H₂⁺ at a bond length of 4 in a spheroidal cavity: finding a lower bound with a short, complete proof

An electron moves around two fixed nuclei on the z axis: A, of charge 1, at z = −2, and B, of charge 1, at z = 2. Its distances are a from A and b from B. A hard wall confines it to a + b ≤ 8. E is the ground-state energy. In atomic units, without the constant Coulomb energy between A and B,
  H = −∇²/2 + V, with V = −1/a − 1/b.
A large variational calculation gives a computed E, which guides the searches but is not used in the proofs. The task is to prove a lower bound without a basis set, and to find an upper bound.

Use the prolate spheroidal coordinates λ = (a + b)/4 and μ = (a − b)/4, and let p = λ² − μ², so that 1 ≤ λ ≤ 2, −1 ≤ μ ≤ 1 and V = −λ/p. The lowest state is unique and has no nodes, so it is a function of λ and μ that is even in μ. With Δ = ∇²,
  |∇λ|² = (λ² − 1)/(4p), |∇μ|² = (1 − μ²)/(4p), ∇λ·∇μ = 0, Δλ = λ/(2p), Δμ = −μ/(2p).

The local energy of φ = exp(−S) is
  W = Hφ/φ = V + ΔS/2 − |∇S|²/2.
For any state ψ of this form, integration by parts gives ⟨ψ|H − W|ψ⟩ = ∫|∇ψ − ψ∇φ/φ|²/2 ≥ 0, so E ≥ inf W (Barta's inequality). Here S must be finite inside the region. It may have cusps, but no kink across a surface, which would add a delta function to W. To be checked by hand, the proof must be short, so allow at most 20 terms in the numerator of W minus a constant, as one fraction in λ and μ. Limits are for ε → 0⁺. Proved bounds are rounded outwards.

A beam search adds simple terms to S one at a time, within that limit, with constants sized from the variational calculation. At each step it keeps up to three forms of S, judged by their gap to the computed E and the length of the numerator, and in all it tries about 45. The steps below retrace the start of the winning form, and show in hindsight that all but the last fall short of the final bound. Each new term is compared with others that are picked afterwards, from those that do clearly worse, or from the best few of those that are too long for the search.

Start with S = αλ + β ln(2 − λ), for which
  W = (α − 4)λ/(4p) − βλ/(4p(2 − λ)) − β(λ² − 1)/(8p(2 − λ)²) − (α − β/(2 − λ))²(λ² − 1)/(8p).
A search over simple configurations finds a few that bound inf W from above.
  At λ = 1, μ = 1 − ε (at B), εW tends to C₁ = α/8 − β/8 − 1/2, which must not be negative.
  At λ = 1.8, μ = 1 (on the axis, 1.6 from B), W is W₁ = −α²/8 + 5αβ/4 − 25β²/8 + 45α/224 − 925β/224 − 45/56.
So inf W ≤ W₁ + 25C₁/4 = −α²/8 + 5αβ/4 − 25β²/8 + 55α/56 − 275β/56 − 55/14 = −3135/1568 − (14α − 70β − 55)²/1568. Whatever the coefficients, that is at most −1.9.

Some candidates for a term γf, with all the coefficients optimized (computed):
  f | terms in the numerator | best γ | inf W
  ln(1 + λ) | 9 | no gain (meaning under about 1% of what is left to gain)
  μ² | 11 | −0.93 | −0.80
  ln(3 + μ) + ln(3 − μ) | 18 | 7.6 | −0.82
  ln(λ² + μ²) | 22 | −1.4 | −1.07
  ln(2.3 − λ) | 12 | 1.6 | −1.98
  ln(3 + λ + μ) + ln(3 + λ − μ) | 24 | 16 | −0.89
The winning form has f = μ², for which Δf = (1 − 3μ²)/(2p), so that S = αλ + β ln(2 − λ) + γμ² and
  W = γ(1 − μ²)/(4p) + (α − 4)λ/(4p) − γμ²/(2p) − γ²μ²(1 − μ²)/(2p) − βλ/(4p(2 − λ)) − β(λ² − 1)/(8p(2 − λ)²) − (α − β/(2 − λ))²(λ² − 1)/(8p).
A search over simple configurations finds a few that bound inf W from above.
  At λ = 1.6, μ = 0.75 (1.7 from B), W is W₁ = −78α²/799 + 390αβ/799 − 975β²/1598 − 1575γ²/25568 + 160α/799 − 1775β/1598 − 275γ/3196 − 640/799.
  At λ = 1, μ = 0.75 (between A and B, 0.50 from B), W is W₂ = −9γ²/32 + 4α/7 − 4β/7 − 11γ/28 − 16/7.
So inf W ≤ 3196W₁/5471 + 2275W₂/5471 = −312α²/5471 + 1560αβ/5471 − 1950β²/5471 − 26775γ²/175072 + 1940α/5471 − 4850β/5471 − 4675γ/21884 − 7760/5471, which is concave. Whatever the coefficients, that is at most −0.792.

Some candidates for a term δf, with all the coefficients optimized (computed):
  f | terms in the numerator | best δ | inf W
  λ⁴ | 17 | −0.030 | −0.777
  ln(1 + μ²) | 21 | −0.90 | −0.750
  λμ² | 15 | no gain
  μ²/λ | 19 | −0.18 | −0.796
  μ⁴ | 17 | 0.16 | −0.761
The winning form has f = μ⁴, for which Δf = (3μ² − 5μ⁴)/p, so that S = αλ + β ln(2 − λ) + γμ² + δμ⁴.
The winning form has one more term, ln(1 + λ), which raises inf W to about −0.746 (computed). But no short proof is found beyond this step, so stop here.
This step's optimum has α ≈ 1.74, β ≈ −0.582, γ ≈ −1.16 and δ ≈ 0.161. To leave room to round the coefficients, aim for E ≥ −0.765.

Round the coefficients to fractions one at a time, optimizing the rest again. Repeat with larger denominators, and keep the shortest proof found. With S = 1.75λ − 0.58 ln(2 − λ) − 1.16μ² + 0.16μ⁴,
  p(V + 0.765) = 0.765λ² − λ − 0.765μ²
  pΔS/2 = 0.4375λ + 0.145λ/(2 − λ) + 0.0725(λ² − 1)/(2 − λ)² − 0.29 + 1.11μ² − 0.4μ⁴
  p|∇S|²/2 = 0.125(1.75 + 0.58/(2 − λ))²(λ² − 1) + 0.125(1 − μ²)(0.64μ³ − 2.32μ)²
The variables separate, as p(W + 0.765) = F + G with
  F = −0.5625λ + 0.765λ² + 0.145λ/(2 − λ) + 0.0725(λ² − 1)/(2 − λ)² − 0.125(1.75 + 0.58/(2 − λ))²(λ² − 1)
  G = −0.29 − 0.3278μ² + 0.644μ⁴ − 0.4224μ⁶ + 0.0512μ⁸
Numerically, F is lowest near λ = 1.00, at 0.3475, and G near μ = 1.00, at −0.3450. As p > 0, it is enough to prove F ≥ 0.346 and G ≥ −0.346.
Clearing the denominators of F,
  N = 80000(2 − λ)²(F − 0.346) = 49944 − 188880λ + 255481λ² − 147000λ³ + 30575λ⁴
Put λ = 2 − v, with 0 ≤ v ≤ 1. Then
  N = 7308 − 47444v + 107281v² − 97600v³ + 30575v⁴ = 1216(2 − 7v + 5v²)² + 724(1 − v)(3 − 7v)²/3 + 325(1 − 2v)²/3 + 491(1 − v)⁴/3 + v²/3 + 34v⁴/3
Clearing the denominators of G,
  M = 5000(0.346 + G) = 280 − 1639μ² + 3220μ⁴ − 2112μ⁶ + 256μ⁸
Using the symmetry, take 0 ≤ μ ≤ 1. Then
  M = 58(1 − μ²)(2 − 5μ²)² + 6(2 − 7μ² + 5μ⁴)² + (1 − μ⁴)²(3 + 20μ²) + 101(1 − μ²)⁵/5 + 4/5 + 2μ² + 2μ⁸ + μ¹⁰/5
In the final forms, every term is a product of squares and of factors that are nonnegative in the allowed ranges, so W ≥ −0.765 everywhere, and E ≥ −0.765.

For an upper bound, try ψ = P, with P equal to (2 − λ) times a polynomial. With the parameters optimized (computed), a constant polynomial gives −0.5921. Add up to three more terms, one at a time, for as long as each closes at least 5% of the gap to the computed E and leaves the working short.
For the first of them, seven candidates are tried. The best, and a few of those that do clearly worse, would give:
  λ: −0.6551
  λ³: −0.6433
  μ⁴: −0.6268
Keep λ.
The other six are tried for the next term, and are listed in the same way:
  μ⁴: −0.6989
  λ²μ²: −0.6784
  λ²: −0.6601
  λμ²: −0.6912
  μ²: −0.7062
Keep μ².
The other five are tried for the next term, and are listed in the same way:
  μ⁴: −0.7072
  λ²: −0.7123
  λ²μ²: −0.7129
  λ³: −0.7121
  λμ²: −0.7156
Keep λμ².

Take S = 0 and P = (2 − λ)(7 − 3λ + 11μ² − 5λμ²). By the variational principle E ≤ ⟨WP² + |∇P|²/2⟩/⟨P²⟩, where ⟨X⟩ is the mean of X over the allowed region. Here
  W = V + ΔS/2 − |∇S|²/2 = −λ/p
  P² = 196 − 364λ + 253λ² + 616μ² − 78λ³ − 1160λμ² + 9λ⁴ + 818λ²μ² + 484μ⁴ − 256λ³μ² − 924λμ⁴ + 30λ⁴μ² + 661λ²μ⁴ − 210λ³μ⁴ + 25λ⁴μ⁴
  |∇P|²/2 = −(169 − 156λ − 133λ² − 1390μ² + 156λ³ + 3184λμ² − 36λ⁴ − 3070λ²μ² + 2377μ⁴ + 1352λ³μ² − 4116λμ⁴ − 220λ⁴μ² + 2303λ²μ⁴ − 420λ³μ⁴)/(8p)
The volume element is proportional to λ² − μ², with μ from 0 to 1 and λ from 1 to 2. Every integrand is then a polynomial.
With the exact means, ⟨P²⟩ = 2113/525 and ⟨WP² + |∇P|²/2⟩ = −259/90, which proves E ≤ −0.7150.

Together, −0.765 ≤ E ≤ −0.7150, a window of 0.05.